Blume–Emery–Griffiths model on the centred square lattice, with J₁, J₂, J₂′, K₁ and D

The infinite centred square lattice consists of the integer points (x, y), of type A where x + y is even and B where it is odd, with metric R² = x² + y². Each site has a spin S = 0 or ±1, and H = Σ J SᵢSⱼ + Σ K Sᵢ²Sⱼ² + Σ D Sᵢ², counting each pair once, with couplings labelled by symmetry class.

class | R² | example | pairs per site
1 | 1 | (0,0) to (1,0), A–B | 2
2 | 2 | (0,0) to (1,1), A–A | 1
2′ | 2 | (1,0) to (0,1), B–B | 1

Bound the ground-state energy per site, E₀, for (J₁, J₂, J₂′, K₁, D) = (12, 6, 2, 6, 7), (8, 6, −6, 8, −1), (−3, 1, −1, 2, 1) and (−3, −1, 2, 1, 2).

With spatial averages Q = ⟨S²⟩, C = ⟨SᵢSⱼ⟩ and X = ⟨Sᵢ²Sⱼ²⟩, the energy per site is E = 2J₁C₁ + J₂C₂ + J₂′C₂′ + 2K₁X₁ + (1/2)DQ_A + (1/2)DQ_B. An inequality that holds in every state of a small cluster can be averaged over all the cluster's symmetry images. That makes it a linear constraint on these moments in any configuration, periodic or not. Below, a, b, c, … are the values on a cluster's sites, in order, and brackets give the classes of their pairs. Each step adds a constraint that the last optimum violates, and minimizes E again. The steps were picked from a wider search, with the final certificate known.

For (12, 6, 2, 6, 7), E = (7/2)Q_A + (7/2)Q_B + 24C₁ + 6C₂ + 2C₂′ + 12X₁. Term by term, E ≥ −32 at the moments (Q_A, Q_B, C₁, C₂, C₂′, X₁) = (0, 0, −1, −1, −1, 0).
On the pair a (0,0), b (1,0) [types AB; in class 1], ab + a²b² ≥ 0 in all 3² states, so L₁ = C₁ + X₁ ≥ 0. It was −1 at the last optimum; now linear programming gives E ≥ −20 at (0, 0, −1, −1, −1, 1).
On the sites of L₁, b² − a²b² ≥ 0 in all 3² states, so L₂ = Q_B − X₁ ≥ 0. It was −1; now E ≥ −33/2 at (0, 1, −1, −1, −1, 1).
On the sites of L₁, a² − a²b² ≥ 0 in all 3² states, so L₃ = Q_A − X₁ ≥ 0. It was −1; now E ≥ −13 at (1, 1, −1, −1, −1, 1).
On the right triangle a (0,0), b (1,0), c (1,1) [types ABA; ab, bc in class 1; ac in 2], a² + 2b² + c² + 2ab + 2ac + 2bc − a²b² − b²c² ≥ 0 in all 3³ states, so L₄ = Q_A + Q_B + 2C₁ + C₂ − X₁ ≥ 0. It was −2; now E ≥ −5 at (1, 1, −1/3, −1, −1, 1/3).
On the sites of L₁, −a² − b² + a²b² ≥ −1 in all 3² states, so L₅ = 1 − Q_A − Q_B + X₁ ≥ 0. It was −2/3; now E ≥ −9/2 at (0, 1, 0, −1, −1, 0).
On the sites of L₄, a² + c² + ab + 2ac + bc ≥ 0 in all 3³ states, so L₆ = Q_A + C₁ + C₂ ≥ 0. It was −1, but (1, 0, 0, −1, −1, 0) still reaches −9/2.
On (0,0), (1,0), (0,1) [types ABB; ab, ac in 1; bc in 2′], b² + c² + ab + ac + 2bc ≥ 0 in all 3³ states, so L₇ = Q_B + C₁ + C₂′ ≥ 0. It was −1; now E ≥ −5/2 at (1, 0, 0, −1, 0, 0).
The certificate is E + 5/2 = (27/2)L₁ + (5/2)L₄ + L₅ + (7/2)L₆ + 2L₇ + (3/2)(1 − Q_A), in which no term is negative. From above, a search of periodic cells suggests S = −1 at (0,0); S = +1 at (1,1); otherwise S = 0, with periods (2,0), (0,2) (4-site √2×√2 cell). Per cell SᵢSⱼ sums to 0 over 8, −4 over 4 and 0 over 4 pairs, which matches the optimum, so E₀ = −5/2.
Relative to the ordering energy (a uniformly random configuration’s energy minus this one’s), 10 + 5/2 = 25/2, the gap went 236%, 140%, 112%, 84%, 20%, 16%, 16%, 0, and dropping one constraint reopens it to 96% (L₁), 20% (L₄), 4.0% (L₅), 16% (L₆) or 16% (L₇). For general couplings the multipliers are (4K₁ + D − 2J₂′)/2 on L₁, (4J₁ − 2J₂ − 4K₁ − D)/2 on L₄, 2J₁ − J₂ + J₂′ − 2K₁ − D on L₅, (4J₂ + 4K₁ + D − 4J₁)/2 on L₆, J₂′ on L₇ and (4J₂ + 4K₁ + D − 4J₁ − 2J₂′)/2 on (1 − Q_A). Varying J₂ alone, the proof holds for 21/4 ≤ J₂ ≤ 7.

For (8, 6, −6, 8, −1), E = −(1/2)Q_A − (1/2)Q_B + 16C₁ + 6C₂ − 6C₂′ + 16X₁. With L₁ to L₇, E ≥ −25/2 at (1, 0, 0, −1, 1, 0).
On (1,0), (0,1) [types BB; in class 2′], the integer N = a−b has ⟨N⟩ = 0 and ⟨N²⟩ = 2Q_B − 2C₂′, so N(N−1) ≥ 0 gives L₈ = Q_B − C₂′ ≥ 0. It was −1; now E ≥ −27/4 at (1/2, 1, −1/2, 0, 1, 1/2).
The certificate is E + 27/4 = (39/4)L₁ + (1/4)L₄ + (13/2)L₅ + (23/4)L₆ + (23/4)L₈ + (1/4)(1 − C₂′). Take S = −1 at (0,0); S = 0 at (1,1); otherwise S = +1, with periods (2,0), (0,2) (4-site √2×√2 cell). Per cell SᵢSⱼ sums to −4 over 8, 0 over 4 and 4 over 4 pairs, which matches the optimum, so E₀ = −27/4.
Relative to the ordering energy, 58/9 + 27/4 = 475/36, the gap went 44%, 0, and dropping one constraint reopens it to 74% (L₁), 1.9% (L₄), 47% (L₅), 44% (L₆) or 44% (L₈). As Q_A = 1/2 + (1/2)L₁ − (1/2)L₄ − L₅ + (1/2)L₆ − (1/2)L₈ + (1/2)(1 − C₂′), any configuration within ε of E₀ has 1/2 − 2ε ≤ Q_A ≤ 1/2 + 2ε.

For (−3, 1, −1, 2, 1), E = (1/2)Q_A + (1/2)Q_B − 6C₁ + C₂ − C₂′ + 4X₁. With L₁ to L₈, E ≥ −15/2 at (0, 1, 1, −1, 1, 0).
On the sites of L₁, −ab + a²b² ≥ 0 in all 3² states, so L₉ = −C₁ + X₁ ≥ 0. It was −1; now E ≥ −3 at (1, 1, 1, −1, 1, 1).
On the sites of L₄, a² + 2b² + c² − 2ab + 2ac − 2bc − a²b² − b²c² ≥ 0 in all 3³ states, so L₁₀ = Q_A + Q_B − 2C₁ + C₂ − X₁ ≥ 0. It was −2; now E ≥ −11/8 at (1/4, 1, 1/4, −1/2, 1, 1/4).
On (0,0), (1,1) [types AA; in class 2], a² + b² + 2ab ≥ 0 in all 3² states, so L₁₁ = Q_A + C₂ ≥ 0. It was −1/4; now E ≥ −4/3 at (1/3, 1, 1/3, −1/3, 1, 1/3).
On the sites of L₄, a² + c² − ab + 2ac − bc ≥ 0 in all 3³ states, so L₁₂ = Q_A − C₁ + C₂ ≥ 0. It was −1/3; now E ≥ −5/4 at (1/2, 1, 1/2, 0, 1, 1/2).
The certificate is E + 5/4 = (1/2)L₅ + (1/4)L₈ + (17/4)L₉ + (3/4)L₁₀ + (1/4)L₁₂ + (3/4)(1 − C₂′). Take S = 0 at (0,0); otherwise S = +1, with periods (2,0), (0,2) (4-site √2×√2 cell). Per cell SᵢSⱼ sums to 4 over 8, 0 over 4 and 4 over 4 pairs, which matches the optimum, so E₀ = −5/4.
Relative to the ordering energy, 22/9 + 5/4 = 133/36, the gap went 169%, 47%, 3.4%, 2.3%, 0, and dropping one constraint reopens it to 6.8% (L₅), 6.8% (L₈), 115% (L₉), 20% (L₁₀) or 2.3% (L₁₂). For general couplings the multipliers are (2J₂ − D)/2 on L₅, (4J₁ + 4J₂ + 4K₁ + D)/4 on L₈, (4K₁ + D − 4J₁ − 4J₂)/4 on L₉, (−4J₁ − 4K₁ − D)/4 on L₁₀, (4J₁ + 4J₂ + 4K₁ + D)/4 on L₁₂ and (−4J₁ − 4J₂ − 4J₂′ − 4K₁ − D)/4 on (1 − C₂′). Varying J₂′ alone, the proof holds for J₂′ ≤ −1/4. Above −1/4 the structure is beaten by S = −1 at (0,0); S = +1 at (1,1); otherwise S = 0, with periods (2,0), (0,2) (4-site √2×√2 cell), with moments (1, 0, 0, −1, 0, 0).

For (−3, −1, 2, 1, 2), E = Q_A + Q_B − 6C₁ − C₂ + 2C₂′ + 2X₁. With L₁ to L₁₂, E ≥ −5 at (1, 1, 1, 1, −1, 1).
On the sites of L₇, 2a² + b² + c² − 2ab − 2ac + 2bc − a²b² − a²c² ≥ 0 in all 3³ states, so L₁₃ = Q_A + Q_B − 2C₁ + C₂′ − X₁ ≥ 0. It was −2; now E ≥ −2 at (0, 1, 0, 1, −1, 0).
On the sites of L₁₁, (b−a)(b−a−1) ≥ 0 gives L₁₄ = Q_A − C₂ ≥ 0. It was −1; now E ≥ −7/4 at (1, 1/4, 1/4, 1, −1/2, 1/4).
On the sites of L₈, a² + b² + 2ab ≥ 0 in all 3² states, so L₁₅ = Q_B + C₂′ ≥ 0. It was −1/4; now E ≥ −5/3 at (1, 1/3, 1/3, 1, −1/3, 1/3).
On the sites of L₇, b² + c² − ab − ac + 2bc ≥ 0 in all 3³ states, so L₁₆ = Q_B − C₁ + C₂′ ≥ 0. It was −1/3; now E ≥ −3/2 at (1, 1/2, 1/2, 1, 0, 1/2).
The certificate is E + 3/2 = L₅ + (5/2)L₉ + (3/2)L₁₃ + (1/2)L₁₄ + (1/2)L₁₆ + (1/2)(1 − C₂). Take S = 0 at (1,0); otherwise S = −1, with periods (2,0), (0,2) (4-site √2×√2 cell). Per cell SᵢSⱼ sums to 4 over 8, 4 over 4 and 0 over 4 pairs, which matches the optimum, so E₀ = −3/2.
Relative to the ordering energy, 20/9 + 3/2 = 67/18, the gap went 94%, 13%, 6.7%, 4.5%, 0, and dropping one constraint reopens it to 13% (L₅), 40% (L₉), 40% (L₁₃), 13% (L₁₄) or 4.5% (L₁₆). The simpler choice of S = −1 everywhere has moments (1, 1, 1, 1, 1, 1), so the certificate's nonzero term is L₁₆ = 1, and it lies (1/2)·1 = 1/2 above the lower bound.

The searches whose results were kept took 0.2 s.